Ground state of a quantum tree with seven Dirichlet ends

The wires are AB, AC, BE, CD, DF, EG, FI, GH, AO, BO, CO, DO, EO, FO, GO of length 1. On each, the Hamiltonian is −d²/dx². At an end marked O, ψ = 0. At the vertices A to I, ψ is continuous and its outgoing slopes add up to zero. Bound the lowest level λ₁.

Bounds are rounded outwards (lower ones down, upper ones up), and the tabulated energies are rounded up. Gaps come from the printed bounds.

The total length is 15, and cutting FI or GH would isolate a part from O, so rearrangement onto an interval with one free end gives λ₁ ≥ π²/900 ≥ 0.0109.

The torsion function w solves −w″ = 1. Its vertex values, named after the vertices, obey Σ(own − neighbour's)/ℓ = Σℓ/2, summed over a vertex's wires, of lengths ℓ:

6A − 2B − 2C = 3
−2A + 6B − 2E = 3
−2A + 6C − 2D = 3
−2C + 6D − 2F = 3
−2B + 6E − 2G = 3
−2D + 6F − 2I = 3
−2E + 6G − 2H = 3
−2G + 2H = 1
−2F + 2I = 1

So (A, B, C, D, E, F, G, H, I) = (89, 90, 90, 94, 94, 105, 105, 134, 134)/58.

wire | ℓ | w, with x from the first end | maximum | ∫w | ∫w²
AB | 1 | 89/58 + 15x/29 − x²/2 | 1.668 at x = 15/29 | 1.626 | 2.647
AC | 1 | 89/58 + 15x/29 − x²/2 | 1.668 at x = 15/29 | 1.626 | 2.647
BE | 1 | 45/29 + 33x/58 − x²/2 | 1.714 at x = 33/58 | 1.670 | 2.789
CD | 1 | 45/29 + 33x/58 − x²/2 | 1.714 at x = 33/58 | 1.670 | 2.789
DF | 1 | 47/29 + 20x/29 − x²/2 | 1.859 at x = 20/29 | 1.799 | 3.240
EG | 1 | 47/29 + 20x/29 − x²/2 | 1.859 at x = 20/29 | 1.799 | 3.240
FI | 1 | 105/58 + x − x²/2 | 67/29 at I | 2.144 | 4.618
GH | 1 | 105/58 + x − x²/2 | 67/29 at H | 2.144 | 4.618
AO | 1 | 89/58 − 30x/29 − x²/2 | 1.534 at A | 0.851 | 0.921
BO | 1 | 45/29 − 61x/58 − x²/2 | 45/29 at B | 0.859 | 0.940
CO | 1 | 45/29 − 61x/58 − x²/2 | 45/29 at C | 0.859 | 0.940
DO | 1 | 47/29 − 65x/58 − x²/2 | 47/29 at D | 0.894 | 1.019
EO | 1 | 47/29 − 65x/58 − x²/2 | 47/29 at E | 0.894 | 1.019
FO | 1 | 105/58 − 38x/29 − x²/2 | 1.810 at F | 0.989 | 1.252
GO | 1 | 105/58 − 38x/29 − x²/2 | 1.810 at G | 0.989 | 1.252

For a positive function, the least value of −w″/w is a lower bound (Barta), so λ₁ ≥ 1/max w ≥ 0.4328. As a trial state, w gives λ₁ ≤ ∫w/∫w² ≈ 20.81/33.93, at most 0.6134.

Grounding one more vertex (ψ = 0 there) gives a lowest level of at most λ₂. The new torsion function peaks at 57/26 for A, 77/34 for B, 77/34 for C, 2.292 for D, 2.292 for E, 2.303 for F, 2.303 for G, 2.307 for H and 2.307 for I. With A grounded it has B = 25/26, C = 25/26, D = 18/13, E = 18/13, F = 22/13, G = 22/13, H = 57/26, I = 57/26 and peaks at H and at I, so Barta gives λ₂ ≥ 0.456.

The energy of w is 20.81/33.93 ≈ 0.6133, and its variance is 15/33.93 − 0.6133² ≈ 0.0659. Temple's inequality needs λ₂ above that energy, so 0.456 is of no use with w. Each further step solves −v″ = w and replaces w by v. The table gives its energy and variance, and Temple's bound both with λ₂ ≥ 0.456 and with λ₂ ≥ 0.651, which an exact count of levels proves.

step | upper | variance | lower, with 0.456 | with 0.651 | smaller gap/upper | time so far
1 | 0.6134 | 0.0659 | no bound | no bound | – | <1 ms
2 | 0.6005 | 0.002034 | no bound | 0.5602 | 6.7% | 3 ms
3 | 0.5977 | 0.00059 | no bound | 0.5866 | 1.9% | 5 ms
4 | 0.5969 | 0.000184 | no bound | 0.5934 | 0.59% | 7 ms

With the bound on λ₂ at 1.09 times the last energy, this converges slowly. On a wire of length ℓ, a solution of energy k² is fixed by its end values, which allows an exact count. The number of levels below k² is Σ⌊kℓ/π⌋ plus the number of negative Gaussian pivots of the vertex matrix with diagonal Σ cot kℓ and off-diagonals −1/sin kℓ.

Here every kℓ is below π, so only the pivots count.

k | pivots, A to I | count
0.7722 | 3.08, 2.41, 2.23, 2.16, 2.13, 2.12, 2.11, 0.053, 0.00069 | 0
0.7723 | 3.08, 2.41, 2.23, 2.16, 2.13, 2.11, 2.11, 0.052, −0.00016 | 1

The count alone gives 0.59629 ≤ λ₁ ≤ 0.59645.